The order of 4 forms of HNOS, by two-sided energy bounds

A. HNSO is a chain H–N–S–O with dihedral angle τ (0° is cis), with z pointing from N to S and H in the yz plane on the +y side. It has N–H = 1.03 Å, N–S = 1.54 Å, O–S = 1.48 Å, ∠HNS = 115°, ∠OSN = 120° and τ = 0°. Its state is the lowest ¹A′ in Cs, from 8a′² 9a′² 10a′² 11a′² 2a″² 12a′² 13a′² 3a″².
B. HNSO is a chain H–N–S–O with dihedral angle τ (0° is cis), with z pointing from N to S and H in the yz plane on the +y side. It has N–H = 1.03 Å, N–S = 1.54 Å, O–S = 1.47 Å, ∠HNS = 107°, ∠OSN = 114° and τ = 180°. Its state is the lowest ¹A′ in Cs, from 8a′² 9a′² 10a′² 11a′² 2a″² 12a′² 13a′² 3a″².
C. HSNO is a chain H–S–N–O with dihedral angle τ (0° is cis), with z pointing from S to N and H in the yz plane on the +y side. It has S–H = 1.36 Å, S–N = 1.89 Å, O–N = 1.17 Å, ∠HSN = 96°, ∠ONS = 116° and τ = 0°. Its state is the lowest ¹A′ in Cs, from 8a′² 9a′² 10a′² 11a′² 2a″² 12a′² 3a″² 13a′².
D. HSNO is a chain H–S–N–O with dihedral angle τ (0° is cis), with z pointing from S to N and H in the yz plane on the +y side. It has S–H = 1.35 Å, S–N = 1.91 Å, O–N = 1.17 Å, ∠HSN = 90°, ∠ONS = 116° and τ = 180°. Its state is the lowest ¹A′ in Cs, from 8a′² 9a′² 10a′² 11a′² 2a″² 12a′² 3a″² 13a′².

At each geometry Ĥ is the Coulomb Hamiltonian of 16 electrons (16 more are frozen) in 11 orbitals: the highest occupied orbitals of restricted Hartree–Fock in cc-pVTZ, and the virtual combinations that complete the STO-3G space by largest overlap, less the highest. Its rounded integrals define a finite-basis problem, not the continuum one. Bound the energy differences, in mEh, from k Lanczos steps on each Hartree–Fock (HF) determinant. Bounds are rounded outwards. Widths are taken from the printed bounds; other table entries, intermediate steps and diagnostics use unrounded values.

As exceptions, Ritz differences, bounds on differences and percentages based on them come from bounds that are already rounded. The percentage after “at least” is rounded down.

Count each spectrum from its own HF energy (−527.422 Eh for A), so that the first Lanczos element is a₁ = 0. Later diagonal elements are a_k, and off-diagonal ones b_k. β is the second level rounded down, proved by an untimed Cholesky factorization of the whole matrix with its lowest state lifted. Percentages are the largest uncertified weights of excitations.
form | HF energy | states | second level | β | largest part of b₁² | b₁ | a₂ | b₂
A | 0 | 4627 | 75% 3a″ → 4a″ | 196 | 10% 3a″² → 4a″² | 367.29 | 1696.21 | 831.92
B | 3.87495 | 4627 | 76% 3a″ → 4a″ | 203 | 11% 13a′ 3a″ → 4a″ 15a′ | 368.26 | 1702.99 | 812.81
C | 41.60875 | 4627 | 61% 3a″ → 4a″ | 106 | 23% 2a″² → 4a″² | 353.26 | 1319.53 | 639.85
D | 42.00574 | 4627 | 59% 3a″ → 4a″ | 99 | 24% 2a″² → 4a″² | 353.55 | 1306.75 | 638.34

The lowest Ritz value U is an upper bound, and Temple's U − σ²/(β − U) a lower one. Lehmann's, the best from the same moments, is the lowest level after adding the diagonal element that makes β an eigenvalue. Take k = 2. For A, U = 1696.21/2 − √(1696.21²/4 + 367.29²) ≈ −76.12, with the residual σ = 831.92×76.12/√(367.29² + 76.12²) = 168.83, so Temple gives −76.12 − 168.83²/272.12 ≈ −180.9. Lehmann's extra element is 196 + 831.92²/(1696.21 − 196 + 367.29²/196) = 512.2, which gives −162.2. For B, U = 1702.99/2 − √(1702.99²/4 + 368.26²) ≈ −76.22, with the residual σ = 812.81×76.22/√(368.26² + 76.22²) = 164.74, so Temple gives −76.22 − 164.74²/279.22 ≈ −173.5. Lehmann's extra element is 203 + 812.81²/(1702.99 − 203 + 368.26²/203) = 507.7, which gives −156.8.

To enclose the difference between B and A (uncertified, 4.653), start from that of the HF energies, add a bound on the first one's correlation energy, and subtract the opposite bound on the second's. The correlation energies shown use Lehmann's bound:
k | ms | correlation, A | correlation, B | Ritz difference (no bound) | Temple | Lehmann | width/difference
1 | 90 | [−688.3, 0] | [−668.1, 0] | 3.9 | [−664.3, 692.2] | [−664.3, 692.2] | 290
2 | 170 | [−162.2, −76.1] | [−156.8, −76.2] | 3.8 | [−93.6, 108.6] | [−76.9, 89.9] | 36
3 | 250 | [−112.4, −87.5] | [−110.0, −86.9] | 4.47 | [−30.5, 42.3] | [−18.7, 29.4] | 10
4 | 320 | [−100.7, −90.9] | [−99.3, −90.1] | 4.67 | [−12.4, 22.6] | [−4.6, 14.5] | 4.1
6 | 450 | [−95.3, −93.2] | [−94.4, −92.4] | 4.67 | [0.2, 9.2] | [2.6, 6.8] | 0.90
8 | 650 | [−94.31, −93.90] | [−93.52, −93.12] | 4.65 | [3.59, 5.67] | [4.25, 5.07] | 0.18
10 | 840 | [−94.140, −94.064] | [−93.362, −93.286] | 4.65 | [4.463, 4.842] | [4.576, 4.729] | 0.033
12 | 1000 | [−94.106, −94.092] | [−93.328, −93.314] | 4.65 | [4.623, 4.681] | [4.638, 4.667] | 0.0062
16 | 1300 | [−94.098, −94.096] | [−93.320, −93.318] | 4.65 | [4.650, 4.655] | [4.650, 4.655] | 0.0011

Against the uncertified −94.10 and −93.32, the printed upper bounds at k = 4 are off by 3.2 and 3.22, which cancel to 0.02 in their difference. In the enclosure they add, along with Lehmann's 6.6 and 5.98, to 19 before its own rounding. The first row to prove that B lies above A is k = 6. Correlation within this space raises the difference by at least 20%.

form | largest weights (uncertified) | correlation, k = 16 | above A | kJ/mol | CCSD(T), kJ/mol
A | 92% RHF and 2.3% 3a″² → 4a″² | [−94.098, −94.096] | 0 | 0 | 0
B | 92% RHF and 2.5% 3a″² → 4a″² | [−93.320, −93.318] | [4.650, 4.655] | [12.20, 12.23] | 14.5
C | 90% RHF and 2.5% 2a″² → 4a″² | [−106.125, −106.122] | [29.579, 29.585] | [77.65, 77.68] | 123.2
D | 89% RHF and 2.6% 2a″² → 4a″² | [−107.789, −107.786] | [28.312, 28.318] | [74.33, 74.35] | 119.8

No other symmetry of the same spin in this space falls below these bounds. The last column, uncertified, correlates the valence electrons in all of cc-pVTZ. It puts B 19% above the middle of its interval, an effect of the small space that the bounds do not cover.